A few dressed operators in place of all of T1 and T2: 8 electrons in 7 orbitals of the molecule O=C=NS

The molecule CHNOS (SMILES O=C=NS). Bond lengths in Å: N–S 1.67; S–H 1.34. We keep 8 electrons in 7 localized RHF/cc-pVDZ orbitals, and freeze the other 30. Filled in the mean field: 1 = σ(N–S), 2 = σ(S–H), 3 = sp(S), 4 = p(S). Empty: 5 = σ*(N–S), 6 = σ*(S–H), 7 = outer d(S). Outer orbitals lie beyond the valence shells.

H = Σ h_pq E_pq + ½ Σ (pq|rs)(E_pq E_rs − δ_qr E_ps), where E_pq = a_p†a_q + b_p†b_q, and a and b annihilate up and down electrons. Our bounds are for this finite model, defined by these rounded integrals, with h_pq = h_qp, (pq|rs) = (qp|rs) = (rs|pq) and all others zero. Repulsion integrals under 15 were replaced by their mean field. All energies are in millihartree.
h11 = −3616, h22 = −3556, h33 = −3551, h44 = −3221, h55 = −2937, h66 = −2741, h77 = −2620, h12 = −111, h13 = −189, h15 = 242, h16 = −43, h23 = −232, h25 = 68, h26 = −348, h35 = 127, h36 = −68, h47 = −113, h56 = −7
(11|11) = 675, (11|22) = 334, (11|33) = 353, (11|44) = 368, (11|55) = 544, (11|66) = 328, (11|77) = 381, (22|22) = 646, (22|33) = 367, (22|44) = 403, (22|55) = 372, (22|66) = 550, (22|77) = 447, (33|33) = 582, (33|44) = 462, (33|55) = 420, (33|66) = 380, (33|77) = 480, (44|44) = 472, (44|55) = 401, (44|66) = 383, (44|77) = 464, (55|55) = 513, (55|66) = 361, (55|77) = 413, (66|66) = 527, (66|77) = 417, (77|77) = 510
(13|13) = 17, (14|14) = 15, (15|15) = 130, (23|23) = 18, (24|24) = 29, (25|25) = 19, (26|26) = 129, (27|27) = 53, (34|34) = 86, (35|35) = 57, (36|36) = 43, (37|37) = 51, (45|45) = 23, (46|46) = 21, (47|47) = 79, (56|56) = 19, (57|57) = 23, (67|67) = 24
(11|12) = 16, (11|13) = 34, (11|15) = 99, (11|25) = −25, (11|26) = 57, (11|35) = −72, (11|47) = 47, (11|56) = −31, (22|15) = −53, (22|16) = 21, (22|23) = 34, (22|25) = −18, (22|26) = −37, (22|36) = 66, (22|47) = −66, (33|15) = −78, (33|26) = 86, (33|36) = −29, (33|47) = 66, (33|56) = 22, (44|15) = −61, (44|23) = 21, (44|26) = 71, (44|47) = 23, (55|13) = 18, (55|15) = 37, (55|26) = 67, (55|35) = −34, (55|47) = 36, (55|56) = −15, (66|15) = −49, (66|16) = 16, (66|23) = 16, (66|26) = −52, (66|36) = 43, (66|47) = −28, (77|13) = 22, (77|15) = −66, (77|26) = 57, (77|35) = −26, (77|47) = 32
(13|35) = −27, (13|47) = 18, (14|45) = −16, (15|26) = −20, (17|34) = 18, (17|57) = −15, (23|26) = 16, (23|36) = 23, (23|47) = −23, (24|27) = −35, (24|34) = 25, (24|46) = 21, (25|56) = 16, (26|47) = 18, (27|34) = −37, (27|46) = −18, (27|67) = 20, (34|37) = 39, (34|45) = −17, (34|46) = 19, (34|57) = −30, (34|67) = −33, (35|36) = 19, (35|47) = −32, (36|47) = −41, (37|45) = −19, (37|57) = −22

Can we bound the energy E of the lowest singlet to within 2 with a few well-chosen sums of cubic operators? The variational 2-RDM (two-electron reduced density matrix) lower bound, or bootstrap, is a semidefinite program. Its unknowns are the one- and two-body moments (expectation values), and it minimizes ⟨H⟩ under conditions that the true state meets. The moments that it finds, the minimizer, need not be those of any state. They can be taken real, and averaged over spin rotations and the changes of orbitals' signs that leave H unchanged. We start with the sum rules ⟨N⟩ = 8, ⟨E_pq N⟩ = 8⟨E_pq⟩ and ⟨S²⟩ = 0, and with ⟨O†O⟩ ≥ 0 for every O that removes two electrons (the P condition), adds two (Q) or moves one (G). The three-index conditions T1 and T2 are large, so we impose them only on a few chosen operators, such as eigenvectors of their matrices at the current minimizer. Each can give a separate inequality, or a row of a small matrix, which covers their combinations too. At each step we try further conditions, shortlist them by their results, and from that list keep the cheapest that meets the target, or else the cheapest that gains at least half as much as the best.

For orbital 1, say, α1 = a1†a1, β1 = b1†b1, α1′ = 1 − α1, n1 = E11, m1 = 2 − n1, S1 is its spin, and d1 projects on double occupation. A configuration lists the number of electrons in each orbital. The upper bound comes from a truncated configuration-interaction (CI) trial state, here CISD (up to two electrons moved from 2222000), at −16736.96. Its main configurations, with their weights rounded down, are 2222000 97.3%, 2022020 0.77%, 0222200 0.63%, 2211011 0.26%, 2220002 0.19%, 2211101 0.14%. We build several such states with the help of full CI, which is affordable here, and pick one with a small error. Full CI also guides the search, by showing how much is left to gain. Numbers are computed in floating point unless they are called proved. Proved bounds are rounded outwards. Unproved energies and gains can be off by 1 in their last digit, as we round them so that they add up. Working uses the printed numbers, an expectation value given without working uses the unrounded moments, and a 0 may be a small number rounded.

Step 1. P, Q and G give −16744.27, which leaves a gap of 7.31. We show a few of the moments, rounded, in units of 10⁻⁴. We mostly pick ones that differ a lot from the trial state's, or that a test below depends on.
moment | meaning | trial state | minimizer
d7 | outer d(S) doubly occupied | 28 | 53
m1n6 | holes in σ(N–S) times electrons in σ*(S–H) | 5 | 173
m2n5 | holes in σ(S–H) times electrons in σ*(N–S) | 11 | 185
n5n6 | electrons in σ*(N–S) times electrons in σ*(S–H) | 9 | 232
S4·S7 | spin correlation of p(S) and outer d(S) | −32 | −43
E53² | a pair from sp(S) to σ*(N–S) | −710 | −1050
E63E74 | electrons from sp(S) to σ*(S–H) and from p(S) to outer d(S) | 1012 | 1377
Against the trial state, the minimizer changes the terms of H that move no electrons by +11.2. Among the others, it saves most on moving two electrons from sp(S) and p(S) to σ*(S–H) and outer d(S) (−3.0), then a pair from sp(S) to σ*(N–S) (−1.9), then a pair from sp(S) to outer d(S) (−1.8).
With K = n5 + n6 + n7 electrons excited, ⟨K(K − 1)⟩/⟨K⟩ would be 1 for double excitations alone. It is 1.00 in the trial state and 2.29 in the minimizer, whose excitations come in larger bunches.

Erdahl's T1 condition is ⟨O†O + OO†⟩ ≥ 0 for any sum O of products of three annihilators. The three-body terms cancel. T2 is like T1, but for products of a creator followed by two annihilators.
We count one eigenvector for each spin multiplet, and mark the quartets with a star. T1's lowest eigenvalues are −42, −38, −32, −31, −27, −24, −23, −23, −20. T2's lowest eigenvalues are −61, −61, −58, −53, −53, −52, −51, −48, −48.

To find the numbered tests, we scan thousands of simple three-index inequalities at the minimizer, and pick a few that it breaks, favouring short ones with a large estimated gain.

(1) This tests the spins and occupations of σ(S–H), p(S) and outer d(S) with the T2 operators u = b7†a4a7 and v = b2†a2a4, writing (u,v) for ⟨u†v + vu†⟩.
(u,u) = ⟨α4α7β7′ + α4′α7′β7⟩ = ⟨α7 − α4′α7 + α4′β7 − α7β7⟩ = 75 − 70 + 41 − 53 = −7, which is already impossible
(v,v) = ⟨α2β2′α4 + α2′β2α4′⟩ = ⟨β2′ − α2′β2′ + α2′α4′ − β2′α4′⟩ = 110 − 103 + 28 − 23 = 12
(u,v) = ⟨a2†b7†b2a7⟩ = 4
For O = 2u − v, (O,O) = 4(−7) + 12 − 4(4) = −32, which is impossible. The trial state gives 23.4.

T2′ extends T2 by letting each of its two squares add its own single annihilators, on any of the same orbitals, to O. Three sets in braces give the orbitals for each of O's three factors. Eigenvectors halfway to the trial state are taken at the mean of its moments and the minimizer's. Hastings's perturbative operators are [T, a_p] for empty p and [T†, a_p] for filled p, where T = ½ Σ (pi|qj) E_pi E_qj/(ε_i + ε_j − ε_p − ε_q), over filled i, j and empty p, q, has the double excitations of first-order perturbation theory, and ε is the diagonal of the Fock matrix.
A condition's cost is its number of Lagrange multipliers: one for an equation or inequality, and r(r + 1)/2 for each spin block with r rows, which makes 3724 for P, Q and G. Its gain is the rise in the bound when we add it and solve again.
To search for good orbitals for a type of condition, we estimate the gains of many choices, solve with up to three of the most promising, and list the best. Other candidates may just take the orbitals of a numbered test. In all we solve with 13 conditions, and list 12.
condition | cost | gain
lowest T1 eigenvector | 1 | 0.37
lowest T2 eigenvector | 1 | 0.33
(1) with any coefficients | 3 | 0.12
7 lowest T1 eigenvectors as separate inequalities | 7 | 1.45
7 lowest T2 eigenvectors as separate inequalities | 7 | 1.80
7 lowest T1 eigenvectors as one matrix | 28 | 1.66
7 lowest T1 eigenvectors halfway to the trial state as one matrix | 28 | 2.03
7 lowest T2 eigenvectors as one matrix | 28 | 1.86
7 lowest T2 eigenvectors halfway to the trial state as one matrix | 28 | 2.43
T1 on {7}{3,4,6}{2,3,4,7} | 174 | 0.39
T2′ on the commutators [H, a_p] | 231 | 0.00
T2′ on the perturbative operators | 231 | 1.46
We keep the 7 lowest T2 eigenvectors as separate inequalities, and the gap falls to 5.51.

Step 2. The unit is now 10⁻⁵.
moment | meaning | trial state | minimizer
d7 | outer d(S) doubly occupied | 283 | 456
n5n6 | electrons in σ*(N–S) times electrons in σ*(S–H) | 89 | 768
n6n7 | electrons in σ*(S–H) times electrons in outer d(S) | 408 | 1206
S4·S7 | spin correlation of p(S) and outer d(S) | −315 | −400
E63E74 | electrons from sp(S) to σ*(S–H) and from p(S) to outer d(S) | 10121 | 12015
⟨K(K − 1)⟩/⟨K⟩ is 1.58, against 1.00 in the trial state.

T1's lowest eigenvalues are −234, −224, −211, −189, −159, −158, −151, −130, −119. T2's lowest eigenvalues are −341, −320, −316, −298, −287, −278, −275, −258, −255. The lowest eigenvector of T2 begins 0.32 a7†b6a6 − 0.25 a7†b7a7 − 0.22 b7†b6b5 − 0.22 a3†a7b3 + 0.19 a3†b7a3. These terms carry 30% of its weight, and on their own give ⟨O†O + OO†⟩ = 3648, so the small terms are what makes it negative.

(2) This tests the spins and occupations of p(S), σ*(N–S) and outer d(S) with the T2 operators u = b7†a4a7, v = b2†a2a4 and w = b5†a4a5.
(u,u) = ⟨α4α7β7′ + α4′α7′β7⟩ = ⟨α7 − α4′α7 + α4′β7 − α7β7⟩ = 715 − 632 + 366 − 456 = −7, which is already impossible
(v,v) = ⟨α2β2′α4 + α2′β2α4′⟩ = ⟨β2′ − α2′β2′ + α2′α4′ − β2′α4′⟩ = 1067 − 981 + 170 − 141 = 115
(w,w) = ⟨α4α5β5′ + α4′α5′β5⟩ = ⟨α5 − α4′α5 + α4′β5 − α5β5⟩ = 1111 − 156 + 186 − 1004 = 137
(u,v) = ⟨a2†b7†b2a7⟩ = 38
(u,w) = ⟨−a5†b7†b5a7⟩ = −79
(v,w) = ⟨a2†b5†b2a5⟩ = −8
For O = 2u − v + w, (O,O) = 4(−7) + 115 + 137 − 4(38) + 4(−79) − 2(−8) = −228, which is impossible. The trial state gives 107. Mixing in 228/335 ≈ 68% of the trial state would repair it, so alone it can close at most that much of the gap.

We solve with 12 conditions, and list 10.
condition | cost | gain
lowest T1 eigenvector | 1 | 0.20
(2) alone | 1 | 0.10
7 lowest T1 eigenvectors as separate inequalities | 7 | 0.69
7 lowest T2 eigenvectors as separate inequalities | 7 | 0.63
7 lowest T1 eigenvectors as one matrix | 28 | 0.79
7 lowest T1 eigenvectors halfway to the trial state as one matrix | 28 | 0.89
7 lowest T2 eigenvectors as one matrix | 28 | 0.74
T2 on {3,6}†{3}{4,7} | 46 | 0.06
14 lowest T2 eigenvectors as one matrix | 105 | 1.02
7 lowest T2 eigenvectors in one matrix with those kept | 105 | 0.85
We keep the 7 lowest T1 eigenvectors as separate inequalities, and the gap falls to 4.82.

Step 3. The unit is now 10⁻⁴.
moment | meaning | trial state | minimizer
d7 | outer d(S) doubly occupied | 28 | 42
m1n6 | holes in σ(N–S) times electrons in σ*(S–H) | 5 | 62
n5n7 | electrons in σ*(N–S) times electrons in outer d(S) | 15 | 81
S4·S7 | spin correlation of p(S) and outer d(S) | −32 | −41
E62² | a pair from σ(S–H) to σ*(S–H) | −1740 | −1845
⟨K(K − 1)⟩/⟨K⟩ is 1.55, against 1.00 in the trial state.

T1's lowest eigenvalues are −16, −14, −14, −13, −12, −12, −11, −10, −9.5. T2's lowest eigenvalues are −26, −25, −24, −23, −23, −22, −22, −22, −20. The lowest eigenvector of T2 begins 0.31 a4†a5b4 + 0.26 a4†a6b4 − 0.25 a7†b7a6 + 0.21 a5†b5a5 + 0.20 a7†a7b6. These terms carry 31% of its weight, and on their own give ⟨O†O + OO†⟩ = 7.

(3) This tests the amplitude for moving two electrons from p(S) and σ*(N–S) to sp(S) and outer d(S) with the T2 operators u = b7†a4a7, v = b2†a2a4 and w = b5†a3a7.
(u,u) = ⟨α4α7β7′ + α4′α7′β7⟩ = ⟨α7 − α4′α7 + α4′β7 − α7β7⟩ = 67 − 59 + 32 − 42 = −2, which is already impossible
(v,v) = ⟨α2β2′α4 + α2′β2α4′⟩ = ⟨β2′ − α2′β2′ + α2′α4′ − β2′α4′⟩ = 106 − 96 + 14 − 8 = 16
(w,w) = ⟨α3β5′α7 + α3′β5α7′⟩ = ⟨α7 + α3′β5 − α3′α7 − β5α7⟩ = 67 + 32 − 25 − 25 = 49
(u,v) = ⟨a2†b7†b2a7⟩ = 6
(u,w) = ⟨−a3†b7†b5a4⟩ = −18
(v,w) = 0
For O = 5u − 2v + w, (O,O) = 25(−2) + 4(16) + 49 − 20(6) + 10(−18) − 4(0) = −237, which is impossible. The trial state gives 70.

We solve with 13 conditions, and list 11.
condition | cost | gain
lowest T2 eigenvector | 1 | 0.20
(3) with any coefficients | 6 | 0.13
7 lowest T1 eigenvectors as separate inequalities | 7 | 0.36
7 lowest T2 eigenvectors as separate inequalities | 7 | 0.48
7 lowest T1 eigenvectors as one matrix | 28 | 0.40
7 lowest T1 eigenvectors halfway to the trial state as one matrix | 28 | 0.53
7 lowest T2 eigenvectors as one matrix | 28 | 0.60
T2 on {5,7}†{4}{5,6,7} | 99 | 0.09
7 lowest T1 eigenvectors in one matrix with those kept | 105 | 0.56
7 lowest T2 eigenvectors in one matrix with those kept | 105 | 0.70
T2′ on the perturbative operators | 231 | 0.63
We keep the 7 lowest T2 eigenvectors as separate inequalities, and the gap falls to 4.34.

Step 4. The unit is now 10⁻⁵.
moment | meaning | trial state | minimizer
d7 | outer d(S) doubly occupied | 283 | 412
m2n5 | holes in σ(S–H) times electrons in σ*(N–S) | 110 | 690
n5n6 | electrons in σ*(N–S) times electrons in σ*(S–H) | 89 | 748
S4·S7 | spin correlation of p(S) and outer d(S) | −315 | −408
E62² | a pair from σ(S–H) to σ*(S–H) | −17400 | −18371
Against the trial state, the minimizer changes the terms of H that move no electrons by +6.6. Among the others, it saves most on moving a pair from σ(S–H) to σ*(S–H) (−1.3), then a pair from σ(N–S) to σ*(N–S) (−1.2), then two electrons from sp(S) and p(S) to σ*(S–H) and outer d(S) (−1.1).
⟨K(K − 1)⟩/⟨K⟩ is 1.57, against 1.00 in the trial state.

T1's lowest eigenvalues are −170, −160, −134, −129, −127, −104, −100, −89, −86. T2's lowest eigenvalues are −260, −242, −232, −222, −220, −208, −198, −196, −195. The lowest eigenvector of T2 begins 0.29 a4†b6a2 − 0.28 b2†b6b4 + 0.24 b3†b6b4 + 0.23 b4†b6b2 − 0.21 a7†b6a5. These terms carry 32% of its weight, and on their own give ⟨O†O + OO†⟩ = 116.

(4) This tests the spins and occupations of p(S), σ*(N–S) and outer d(S) with the T2 operators u = b7†a4a7, v = b5†a4a5 and w = b2†a2a4.
(u,u) = ⟨α4α7β7′ + α4′α7′β7⟩ = ⟨α7 − α4′α7 + α4′β7 − α7β7⟩ = 699 − 579 + 307 − 412 = 15
(v,v) = ⟨α4α5β5′ + α4′α5′β5⟩ = ⟨α5 − α4′α5 + α4′β5 − α5β5⟩ = 1055 − 165 + 187 − 983 = 94
(w,w) = ⟨α2β2′α4 + α2′β2α4′⟩ = ⟨β2′ − α2′β2′ + α2′α4′ − β2′α4′⟩ = 1048 − 945 + 197 − 134 = 166
(u,v) = ⟨−a5†b7†b5a7⟩ = −79
(u,w) = ⟨a2†b7†b2a7⟩ = 53
(v,w) = ⟨a2†b5†b2a5⟩ = −3
For O = 3u + 2v − w, (O,O) = 9(15) + 4(94) + 166 + 12(−79) − 6(53) − 4(−3) = −577, which is impossible. The trial state gives 253.

We solve with 11 conditions, and list 10.
condition | cost | gain
lowest T2 eigenvector | 1 | 0.21
(4) with any coefficients | 6 | 0.06
7 lowest T1 eigenvectors as separate inequalities | 7 | 0.27
7 lowest T2 eigenvectors as separate inequalities | 7 | 0.39
14 lowest T1 eigenvectors as separate inequalities | 14 | 0.30
7 lowest T1 eigenvectors as one matrix | 28 | 0.30
7 lowest T2 eigenvectors as one matrix | 28 | 0.43
T1 on {1}{5,7}{1,3,4} | 65 | 0.01
7 lowest T1 eigenvectors in one matrix with those kept | 105 | 0.38
7 lowest T2 eigenvectors in one matrix with those kept | 231 | 0.64
We keep the 7 lowest T2 eigenvectors as separate inequalities, and the gap falls to 3.95.

Step 5. The unit is now 10⁻⁴.
moment | meaning | trial state | minimizer
d5 | σ*(N–S) doubly occupied | 85 | 101
m1n6 | holes in σ(N–S) times electrons in σ*(S–H) | 5 | 80
n5n6 | electrons in σ*(N–S) times electrons in σ*(S–H) | 9 | 83
S4·S5 | spin correlation of p(S) and σ*(N–S) | 3 | −2
E63E74 | electrons from sp(S) to σ*(S–H) and from p(S) to outer d(S) | 1012 | 1183
⟨K(K − 1)⟩/⟨K⟩ is 1.49, against 1.00 in the trial state.

T1's lowest eigenvalues are −13, −12, −11, −9.8, −9.7, −8.8, −8.1, −6.3, −5.9. T2's lowest eigenvalues are −19, −18, −18, −18, −17, −15, −15, −15, −15.

(5) This tests the amplitude for moving two electrons from p(S) and σ*(N–S) to sp(S) and outer d(S) with the T2 operators u = b5†a4a5, v = b1†a1a4 and w = b5†a3a7.
(u,u) = ⟨α4α5β5′ + α4′α5′β5⟩ = ⟨α5 − α4′α5 + α4′β5 − α5β5⟩ = 108 − 21 + 19 − 101 = 5
(v,v) = ⟨α1β1′α4 + α1′β1α4′⟩ = ⟨β1′ − α1′β1′ + α1′α4′ − β1′α4′⟩ = 76 − 71 + 5 − 5 = 5
(w,w) = ⟨α3β5′α7 + α3′β5α7′⟩ = ⟨α7 + α3′β5 − α3′α7 − β5α7⟩ = 68 + 29 − 24 − 17 = 56
(u,v) = ⟨a1†b5†b1a5⟩ = 2
(u,w) = ⟨a3†a7†a5a4⟩ = 24
(v,w) = 0
For O = 2u − v − w, (O,O) = 4(5) + 5 + 56 − 4(2) − 4(24) + 2(0) = −23, which is impossible. The trial state gives 21.4. So alone it can close at most 23/44.4 ≈ 52% of the gap.

We solve with 11 conditions, and list 10.
condition | cost | gain
lowest T2 eigenvector | 1 | 0.04
(5) alone | 1 | 0.02
7 lowest T1 eigenvectors as separate inequalities | 7 | 0.11
7 lowest T2 eigenvectors as separate inequalities | 7 | 0.25
14 lowest T1 eigenvectors as separate inequalities | 14 | 0.17
7 lowest T1 eigenvectors as one matrix | 28 | 0.18
7 lowest T2 eigenvectors as one matrix | 28 | 0.35
7 lowest T1 eigenvectors in one matrix with those kept | 105 | 0.30
T2 on {2,6}†{2,3}{3,6} | 126 | 0.01
7 lowest T2 eigenvectors in one matrix with those kept | 406 | 0.80
We keep the 7 lowest T2 eigenvectors in one matrix with those kept, and the gap falls to 3.15.

Step 6.
moment | meaning | trial state | minimizer
m1n6 | holes in σ(N–S) times electrons in σ*(S–H) | 5 | 49
m4n5 | holes in p(S) times electrons in σ*(N–S) | 34 | 91
n5n6 | electrons in σ*(N–S) times electrons in σ*(S–H) | 9 | 71
E51² | a pair from σ(N–S) to σ*(N–S) | −1568 | −1658
E62² | a pair from σ(S–H) to σ*(S–H) | −1740 | −1836
⟨K(K − 1)⟩/⟨K⟩ is 1.38, against 1.00 in the trial state.

T1's lowest eigenvalues are −8.3, −8.0, −7.4, −6.2, −5.9, −4.8, −4.4, −3.9, −3.8. T2's lowest eigenvalues are −13, −12, −12, −11, −11, −11, −10, −9.4, −9.3. The lowest eigenvector of T2 begins 0.29 a3†a7b3 − 0.27 a4†a7b4 − 0.26 a4†b6a3 + 0.23 b4†b6b2 − 0.23 b3†b5b4. These terms carry 33% of its weight, and on their own give ⟨O†O + OO†⟩ = 10.

We solve with 10 conditions, and list 9.
condition | cost | gain
lowest T1 eigenvector | 1 | 0.06
lowest T2 eigenvector | 1 | 0.12
7 lowest T1 eigenvectors as separate inequalities | 7 | 0.14
7 lowest T2 eigenvectors as separate inequalities | 7 | 0.22
7 lowest T1 eigenvectors as one matrix | 28 | 0.18
7 lowest T2 eigenvectors as one matrix | 28 | 0.26
T1 on {2}{4,7}{2,3,6} | 65 | 0.04
7 lowest T1 eigenvectors in one matrix with those kept | 105 | 0.25
7 lowest T2 eigenvectors in one matrix with those kept | 630 | 0.47
We keep the 7 lowest T2 eigenvectors as one matrix, and the gap falls to 2.89.

We stop here, at our limit of six steps.

These six additions cost 462, and fall short of the target. Leaving out each addition in turn would lose 0.00, 0.20, 0.00, 0.00, 1.02 and 0.26. For comparison, P, Q and G would leave 3.15 with all of T1 at a cost of 6958, or 0.99 with all of T2′ at a cost of 74781.

For the conditions that we kept, the Lagrange multipliers write H as a constant plus terms with nonnegative expectation values (a sum-of-squares certificate, too long to print). Rounding them and the trial state, checking in exact arithmetic and rounding the result outwards proves −16739.85 ≤ E ≤ −16736.96.
Evaluating the certificate in the trial state shows where the remaining gap is, rounded so as to add up: 0.14 in P, 0.39 in Q, 0.97 in G, 0.16 in step 2's addition, 1.04 in step 5's addition and 0.19 in step 6's addition. The other conditions have under 0.01 each. Full CI gives −16737.86, so 0.90 of the gap is the trial state's own error.